Delsarte–Yudin and Cohn–Woo three-point bounds for 41 particles on the sphere S³ with the Coulomb repulsion 1/r

N = 41 classical particles lie on the unit sphere in ℝ⁴, and r is the chord between two. The energy E sums 1/r over all 820 pairs, and E₀ is its minimum.

Bounds are rounded outwards (lower ones down, upper ones up). The percentages that pairs and triples leave or close come from the printed bounds, and shares of the slack are rounded so that they add up.

With t = x·y = 1 − r²/2, a pair has f(t) = 1/(2 − 2t)^(1/2). The zonal polynomials of S³ are P₁ = t, P₂ = (4t² − 1)/3, P₃ = 2t³ − t, P₄ = (16t⁴ − 12t² + 1)/5, P₅ = (16t⁵ − 16t³ + 3t)/3, P₆ = (64t⁶ − 80t⁴ + 24t² − 1)/7, P₇ = 16t⁷ − 24t⁵ + 10t³ − t, … By the addition theorem, each structure factor S_k = 1 + (2/41) Σ_pairs P_k(t) is a sum of squares. For h = Σ c_k P_k,
E = 840.5 c₀ − 20.5 h(1) + Σ_pairs (f − h) + 20.5 Σ_(k≥1) c_k S_k,
so E₀ ≥ 840.5 c₀ − 20.5 h(1) if h ≤ f and c₁, c₂, … ≥ 0.

Where should h touch f? The uniform moments are ⟨t^j⟩ = 0, 1/4, 0, 1/8, 0, 5/64, 0, 7/128, … If S₁ to S_m vanished, a particle's 40 partners would have Σ t^j = 41⟨t^j⟩ − 1 = −1, 37/4, −1, 33/8, −1, 141/64, −1, 159/128, … up to j = m. Rule m, the Gauss or Radau quadrature for these sums, puts w partners at each root t of a polynomial. As f's derivatives are nonnegative, its Hermite interpolant there is an h ≤ f. Each has c_k ≥ 0, and proves E₀ ≥ 20.5 Σ w f. The last column is the rule's own 1 + Σ w P_(m+1)(t), which no real configuration can make negative. All entries are calculated from the unrounded t and w.
m | polynomial | t (w) | f(t) | lower bound | S_(m+1)
1 | 40t + 1 | −1/40 (40) | 0.6984 | 572.7 | −12
2 | (t + 1)(52t − 11) | −1 (7.81), 0.212 (32.19) | 0.5000, 0.7963 | 605.5 | −13
3 | 48t² + 4t − 11 | −0.522 (19.31), 0.439 (20.69) | 0.5731, 0.9439 | 627.2 | −6.2
4 | (t + 1)(66t² − 14t − 11) | −1 (2.67), −0.316 (21.37), 0.528 (15.95) | 0.5000, 0.6165, 1.029 | 634.06 | −5.8
5 | 54t³ + 12t² − 23t − 2 | −0.734 (8.97), −0.085 (18.98), 0.596 (12.05) | 0.5370, 0.6790, 1.113 | 637.86 | −2.4
6 | (t + 1)(336t³ − 6t² − 126t + 1) | −1 (1.05), −0.607 (11.09), 0.008 (17.09), 0.617 (10.77) | 0.5000, 0.5577, 0.7099, 1.143 | 638.703 | −0.31
7 | 176t⁴ + 160t³ − 72t² − 60t + 1 | −0.958 (1.5), −0.586 (11.02), 0.016 (16.8), 0.619 (10.69) | 0.5053, 0.5615, 0.7130, 1.145 | 638.741 | 5.8
At m = 8, the rule has a root outside (−1, 1). Rule 7 has S₉ = 1.7, S₁₀ = −2.2, S₁₁ = 0.82, S₁₂ = 0.97, S₁₃ = 1.1. Imposing S_k ≥ 0 up to k = 24 gives 638.780.

For an explicit h of degree 6, round the nodes to −1, −0.6, −0.6, 0, 0, 0.6, 0.6 (doubled where h is tangent). Calculated unrounded and shown to 6 decimals, f's divided differences are
order 0: 0.5, 0.559017, 0.559017, 0.707107, 0.707107, 1.118034, 1.118034
order 1: 0.147542, 0.174693, 0.246816, 0.353553, 0.684879, 1.397542
order 2: 0.067876, 0.120206, 0.177895, 0.552209, 1.187773
order 3: 0.05233, 0.096149, 0.311928, 1.059274
order 4: 0.043819, 0.179816, 0.622788
order 5: 0.084998, 0.369143
order 6: 0.177591
h = 0.5 + 0.147542(t + 1) + 0.067876(t + 1)(t + 0.6) + 0.05233(t + 1)(t + 0.6)² + 0.043819(t + 1)(t + 0.6)²t + 0.084998(t + 1)(t + 0.6)²t² + 0.177591(t + 1)(t + 0.6)²t²(t − 0.6)
= 0.707107 + 0.353553t + 0.243599t² + 0.179036t³ + 0.273437t⁴ + 0.369143t⁵ + 0.177591t⁶
= 0.81606 + 0.558429 P₁ + 0.411428 P₂ + 0.27409 P₃ + 0.15482 P₄ + 0.069214 P₅ + 0.019424 P₆.
Here f − h = (t + 1)(t + 0.6)²t²(t − 0.6)² f⁽⁷⁾(ξ)/5040 ≥ 0, h(1) = 2.30347 and E₀ ≥ 638.67.

Could real particles follow rule 7? Call its shells A, B, C, D. The polynomials ℓ_a = Σ ℓ_ak P_k that are 1 on shell a and 0 on the others are 0.0111 − 0.2412 P₁ + 0.0645 P₂ − 0.8734 P₃, 0.335 − 0.3644 P₁ + 0.8973 P₂ + 1.8506 P₃, 0.3281 − 0.3 P₁ − 1.9632 P₂ − 1.4142 P₃, 0.3258 + 0.9056 P₁ + 1.0014 P₂ + 0.437 P₃. Sums of their products would be uniform averages, so a pair in shell c, at t, would carry 41 Σ ℓ_ak ℓ_bk P_k(t)/n_k − ℓ_a(1)δ_bc − ℓ_b(1)δ_ac triangles with the other sides a and b, where n_k = 1, 4, 9, 16 counts harmonics. The table uses the unrounded t and ℓ, and takes each triangle on one of its sides.
ab on c | Gram determinant | count
AA on A | −3.515 | −0.039
AB on A | −2.256 | 0.127
AC on A | −0.807 | −0.263
AD on A | −0.083 | 0.671
BB on A | −1.263 | −0.472
BC on A | −0.243 | 1.659
BD on A | 0.05 | 9.703
CC on A | 0.081 | 15.066
CD on A | −0.321 | 0.339
DD on A | −1.418 | −0.025
BB on B | −0.432 | 0.435
BC on B | 0.325 | 4.97
BD on B | 0.355 | 4.676
CC on B | 0.656 | 6.997
CD on B | 0.262 | 4.609
DD on B | −0.557 | 0.085
CC on C | 0.999 | 5.197
CD on C | 0.617 | 4.675
DD on C | 0.247 | 2.96
DD on D | 0.325 | 4.951
The count is negative for AA on A, AC on A, BB on A and DD on A. The count is positive, although a negative determinant forbids the triangle, for AB on A, AD on A, BC on A, CD on A, BB on B and DD on B.

For three distinct particles x, y, z let u = x·y, v = x·z, p = y·z − uv and q = (1 − u²)(1 − v²). The zonal polynomials of the azimuths about x become Q₀ = 1, Q₁ = p, Q₂ = (3p² − q)/2, Q₃ = (5p³ − 3pq)/2, Q₄ = (35p⁴ − 30p²q + 3q²)/8, Q₅ = (63p⁵ − 70p³q + 15pq²)/8, … Averaged over triples, M_k[i, j] = 39⟨u^i v^j Q_k⟩ + ⟨u^(i+j) (1 − u²)^k⟩ is positive semidefinite, by the same addition theorem, and the Gram determinant requires q ≥ p². A semidefinite program adds this up to total degree D, and interval arithmetic verifies its bound.
D | moments | nearest shells t (w) with w > 0.06, uncertified | lower bound | seconds
14 | 146 | …, −0.3 (1.2), −0.07 (9.3), 0.1 (7.9), 0.59 (0.9), 0.62 (9.6) | 638.806 | 2.9
16 | 203 | …, −0.14 (7.3), 0.06 (7.4), 0.17 (3.7), 0.62 (10.1), 0.67 (0.2) | 638.876 | 11

The best of 1000 numerical descents has, numerically, 9 kinds of site, with t from −1 to 0.683. Its verified energy gives 638.876 ≤ E₀ ≤ 639.218. Random positions average 696.04, so the correlation energy (the amount that the upper bound saves) is 56.82. Pairs alone leave 0.77% of the correlation energy. Triples close 5.9% of that at D = 14 and 21.9% at D = 16, leaving 0.60%.

At D = 16 the gain over pairs (uncertified) falls to 68% without M₁, 87% without M₂, 73% without M₃ and 86% without M₄. It stays above 95% without any one of q ≥ p², M₀ and M₅. These tests don't cover the other constraints. S₁ to S₁₀ are 0, 0, 0, 0, 0, 0.035, 0.37, 5.3, 0.52, 0.25 in the relaxed optimum (where 0 means under 10⁻⁴) and 9.1×10⁻⁸, 0.00025, 0.0025, 0.0066, 0.027, 0.12, 0.76, 4.4, 0.58, 0.60 in the trial. On the trial, the certificate's slack comes from penalized triangles (54%), M₂ (13%), M₄ (7%), M₅ (7%) and smaller terms (19%). No pair's slack can exceed the gap, so interval bounds on it show that a ground state has every r ≥ 0.33.